The anatomy of a DQG certificate for H₃SiNH₂⁺ with N–H1 at 1.5 Å, (7e, 7o)

The model geometry is Cs, with these bond lengths in Å: Si–N 1.85; N–H1 1.02; N–H2 1.02; Si–H3 1.47; Si–H4, Si–H5 1.48. Angles: H3–Si–N 105°, H4–Si–N 101°, H1–N–Si 125°, H2–N–Si 123°. Dihedrals: H4–Si–N–H1 122°, H3–Si–N–H1 0°, H2–N–Si–H3 180°. From there N–H1 is set to 1.5 Å, the pieces moving rigidly. H is the Coulomb Hamiltonian of 7 electrons in the 7 natural orbitals of a ²A″ CASSCF/def2-SVP solution, with 9 inner orbitals (8 a′, 1 a″) kept full. This finite model is defined by its integrals in double precision, and its lower bounds say nothing about the continuum.

Orbitals (Cs labels; main atomic weights):
1 (a′): σ(Si–H4, Si–H5); H4/H5 1s 49%, Si 3s 24%
2 (a″): σ(Si–H4, Si–H5); H4/H5 1s 54%, Si 3p 43%
3 (a′): σ(N–H1); N 2p 56%, H1 1s 34%
4 (a″): N 2p
5 (a′): σ*(N–H1); H1 1s 64%, N 2p 27%
6 (a′): σ*(Si–H4, Si–H5); H4/H5 1s 46%, Si 3s 34%
7 (a″): σ*(Si–H4, Si–H5); Si 3p 51%, H4/H5 1s 41%

The determinant Φ with occupations |2221000⟩ and unpaired spins up lies at −345.7855 hartree. E is H's lowest doublet eigenvalue, in millihartree (mEh) from there, and −E will be called the correlation energy. Which spin and symmetry blocks of the D, Q and G conditions carry the lower bound, and which squares hold its slack?

Energy bounds are rounded outwards (lower ones down, upper ones up). The gaps and percentages that follow come from the printed numbers, except the channels' shares in Φ and Ψ, which are rounded to add up to 100%.

⟨H⟩ is linear in the one- and two-electron density matrices (the moments), so its minimum under conditions that every state obeys is a lower bound, here certified in interval arithmetic. The minimizing moments are called the optimum. With annihilators a, occupations n = a†a and their total N, ⟨B†B⟩ ≥ 0 for any linear combination B of monomials aa (D), a†a† (Q) or a†a (G). For aaa (T1) or a†aa (T2), the three-electron terms cancel in ⟨B†B + BB†⟩ ≥ 0. T2′ is ⟨B†B + CC†⟩ ≥ 0, where C is of type a†aa and B adds single annihilators to it. The moments are averaged over the doublet (Φ's and Ψ's below, too), and obey the sum rules ⟨S²⟩ = 3/4 and ⟨X(N − 7)⟩ = 0 for X = 1 or a†a. So the 7 electrons form 15/2 singlet and 27/2 triplet pairs, as do the 7 holes. The singlet operators are P(p,q) = (a_p↑a_q↓ + a_q↑a_p↓)/√2, P(p,p) = a_p↑a_p↓ and C(p,q) = (a†_p↑a_q↑ + a†_p↓a_q↓)/√2, and the triplets are represented by R(p,q) = a_p↑a_q↑ and M(p,q) = a†_p↑a_q↓. Each condition thus splits into a singlet and a triplet channel, which are matrices with a row for each operator.

Full CI (392 ²A″ functions) gives a state Ψ with the leading weights |2221000⟩ 0.936, |2201200⟩ 0.034, |2211100⟩ 0.0092, |1121011⟩ 0.0076, |2021020⟩ 0.0033, |0221020⟩ 0.0029 and occupations 1.983, 1.977, 1.920, 1.001, 0.080, 0.023, 0.017. Ψ proves E ≤ −68.3889 and is numerically exact, so a lower bound's gap to that is its own slack. DQG gives E ≥ −75.26 in 0.09 s, a gap of 6.8711 mEh, or 10% of the correlation energy.

The multipliers found write H − L = Σ w B†B, with L the bound and w ≥ 0 in mEh, up to the sum rules and the spin average. So in Φ the squares add up to −L = 75.26 mEh. These are the largest, with the leading terms of each normalized B (all such details are uncertified).
block | terms of B that annihilate Φ | its other terms | w | ⟨B†B⟩ in Φ | product
G triplet A′ | 0.96 M(3,5) + … | −0.19 M(5,3) − 0.09 M(4,4) + … | 542 | 0.040 | 21.7
G singlet A′ | 0.76 C(3,5) − 0.30 C(1,6) + 0.27 C(2,7) + … | 0.29 C(4,4) − 0.23 C(3,3) + 0.16 C(5,3) + 0.05 C(7,4) − 0.05 C(4,2) + … | 485 | 0.031 | 15.0
G triplet A′ | 0.70 M(2,7) − 0.60 M(1,6) − 0.26 M(6,6) + … | 0.07 M(6,1) − 0.07 M(7,2) + 0.03 M(4,2) + 0.02 M(4,4) + 0.01 M(6,3) + … | 672 | 0.011 | 7.39
G singlet A′ | 0.65 C(1,6) − 0.61 C(2,7) + 0.41 C(3,5) + … | 0.14 C(4,4) + 0.08 C(5,3) + 0.07 C(6,1) − 0.07 C(7,2) − 0.04 C(2,2) + … | 447 | 0.016 | 7.15
That is 68% of the sum.

In Ψ they add up to the gap, and the bound would be exact if every B annihilated Ψ. These are the largest there.
block | terms of B that annihilate Φ | its other terms | w | ⟨B†B⟩ in Ψ | product
G singlet A″ | 0.61 C(3,4) − 0.54 C(4,5) + 0.47 C(5,7) + … | 0.12 C(5,4) − 0.10 C(4,3) + 0.02 C(4,1) + … | 86.1 | 0.012 | 1.03
Q singlet A″ | 0.82 P†(3,4) − 0.32 P†(2,3) + 0.26 P†(1,7) + … | 0.16 P†(4,5) + … | 48.7 | 0.011 | 0.536
G triplet A′ | 0.96 M(3,5) + … | −0.19 M(5,3) − 0.09 M(4,4) + … | 542 | 0.00088 | 0.477
G triplet A′ | 0.88 M(3,3) − 0.24 M(5,5) − 0.23 M(1,3) + … | −0.02 M(5,3) − 0.01 M(4,2) + … | 110 | 0.0041 | 0.451
That is 36% of the sum.

Each channel's share of those two sums, over all its squares before rounding, and the bound without it:
channel | rows | in Φ | in Ψ | E ≥ without it | factor on the gap
D singlet | 28 | 9% | 7% | −77.03 | ×1.26
D triplet | 21 | < 1% | 7% | −75.57 | ×1.05
Q singlet | 28 | 6% | 12% | −81.46 | ×1.90
Q triplet | 21 | < 1% | 1% | −75.27 | ×1.00
G singlet | 49 | 40% | 46% | −341 | ×39.7
G triplet | 49 | 45% | 27% | −81.24 | ×1.87

Without the G singlet, the optimum violates G, for example on orbitals 1 [σ(Si–H4, Si–H5)], 3 [σ(N–H1)], 5 [σ*(N–H1)] and 6 [σ*(Si–H4, Si–H5)]. Take B₁ = a†₆↑a₃↑ and B₂ = a†₁↑a₅↑.
rounded mean of | Ψ | optimum
B₁†B₁ = n₃↑(1−n₆↑) = n₃↑ − n₃↑n₆↑ | 0.949 | 0.337
B₂†B₂ = (1−n₁↑)n₅↑ = n₅↑ − n₁↑n₅↑ | 0.000 | 0.095
B₁†B₂ = a†₃↑a₆↑a†₁↑a₅↑ = a†₁↑a†₃↑a₆↑a₅↑ | −0.004 | −0.275
For B = B₁ + B₂, the last column gives ⟨B†B⟩ = 0.337 + 0.095 − 2×0.275 = −0.118, against 0.941 in Ψ.

Without the Q singlet, the optimum violates Q, for example on orbital 4 [N 2p]. For B = a†₄↑a†₄↓, B†B = (1−n₄↑)(1−n₄↓) = 1 − n₄↑ − n₄↓ + n₄↑n₄↓ has the mean 0.001 in Ψ, but −0.030 in that optimum.

Without the G triplet, the optimum violates G, for example on orbitals 3 [σ(N–H1)], 4 [N 2p] and 5 [σ*(N–H1)]. Take B₁ = a†₅↑a₃↓, B₂ = a†₄↑a₄↓ and B₃ = a†₃↑a₅↓.
rounded mean of | Ψ | optimum
B₁†B₁ = n₃↓(1−n₅↑) = n₃↓ − n₃↓n₅↑ | 0.958 | 0.958
B₂†B₂ = (1−n₄↑)n₄↓ = n₄↓ − n₄↑n₄↓ | 0.499 | 0.499
B₃†B₃ = (1−n₃↑)n₅↓ = n₅↓ − n₃↑n₅↓ | 0.038 | 0.040
B₁†B₂ = a†₃↓a₅↑a†₄↑a₄↓ = −a†₃↓a†₄↑a₅↑a₄↓ | 0.046 | 0.090
B₁†B₃ = a†₃↓a₅↑a†₃↑a₅↓ = −a†₃↑a†₃↓a₅↓a₅↑ | 0.182 | 0.197
B₂†B₃ = a†₄↓a₄↑a†₃↑a₅↓ = −a†₃↑a†₄↓a₅↓a₄↑ | 0.046 | 0.090
For B = B₁ + B₂ − 5B₃, the last column gives ⟨B†B⟩ = 0.958 + 0.499 + 25×0.040 + 2×0.090 − 10×0.197 − 10×0.090 = −0.233, against 0.219 in Ψ.

Without the D singlet, the optimum violates D, for example on orbitals 4 [N 2p] and 5 [σ*(N–H1)]. Take B₁ = a₅↓a₅↑ and B₂ = a₄↓a₄↑.
rounded mean of | Ψ | optimum
B₁†B₁ = n₅↑n₅↓ | 0.035 | 0.041
B₂†B₂ = n₄↑n₄↓ | 0.001 | 0.007
B₁†B₂ = a†₅↑a†₅↓a₄↓a₄↑ | 0.000 | −0.035
In the last column the cross term's size exceeds the Cauchy–Schwarz limit √(0.041×0.007) = 0.017. For B = B₁ + B₂, ⟨B†B⟩ = 0.041 + 0.007 − 2×0.035 = −0.022, against 0.036 in Ψ.

Without the D triplet, the optimum violates D, for example on orbitals 1, 2 [σ(Si–H4, Si–H5)] and 6, 7 [σ*(Si–H4, Si–H5)]. Take B₁ = a₆↑a₁↑ and B₂ = a₇↑a₂↑.
rounded mean of | Ψ | optimum
B₁†B₁ = n₁↑n₆↑ | 0.0060 | 0.0030
B₂†B₂ = n₂↑n₇↑ | 0.0033 | 0.0011
B₁†B₂ = a†₁↑a†₆↑a₇↑a₂↑ | 0.0041 | 0.0029
In the last column the cross term's size exceeds the Cauchy–Schwarz limit √(0.0030×0.0011) = 0.0018. For B = B₁ − B₂, ⟨B†B⟩ = 0.0030 + 0.0011 − 2×0.0029 = −0.0017, against 0.0011 in Ψ.

Dropping a single symmetry block of G gives these lower bounds, and factors on the gap.
symmetry | rows | singlet | triplet
A′ | 25 | −337 (×39.1) | −81.09 (×1.85)
A″ | 24 | −77.78 (×1.37) | −76.30 (×1.15)

Adding three-index channels to DQG, one at a time:
added | rows | E ≥ | gap closed | seconds
T1 doublet | 112 | −69.868 | 78% | 0.2
T1 quartet | 35 | −74.04 | 18% | 0.09
T2′ doublet | 350 | −68.5518 | 98% | 1.1
T2′ quartet | 147 | −71.17 | 60% | 0.2
all four | 644 | −68.5452 | 98% | 1.3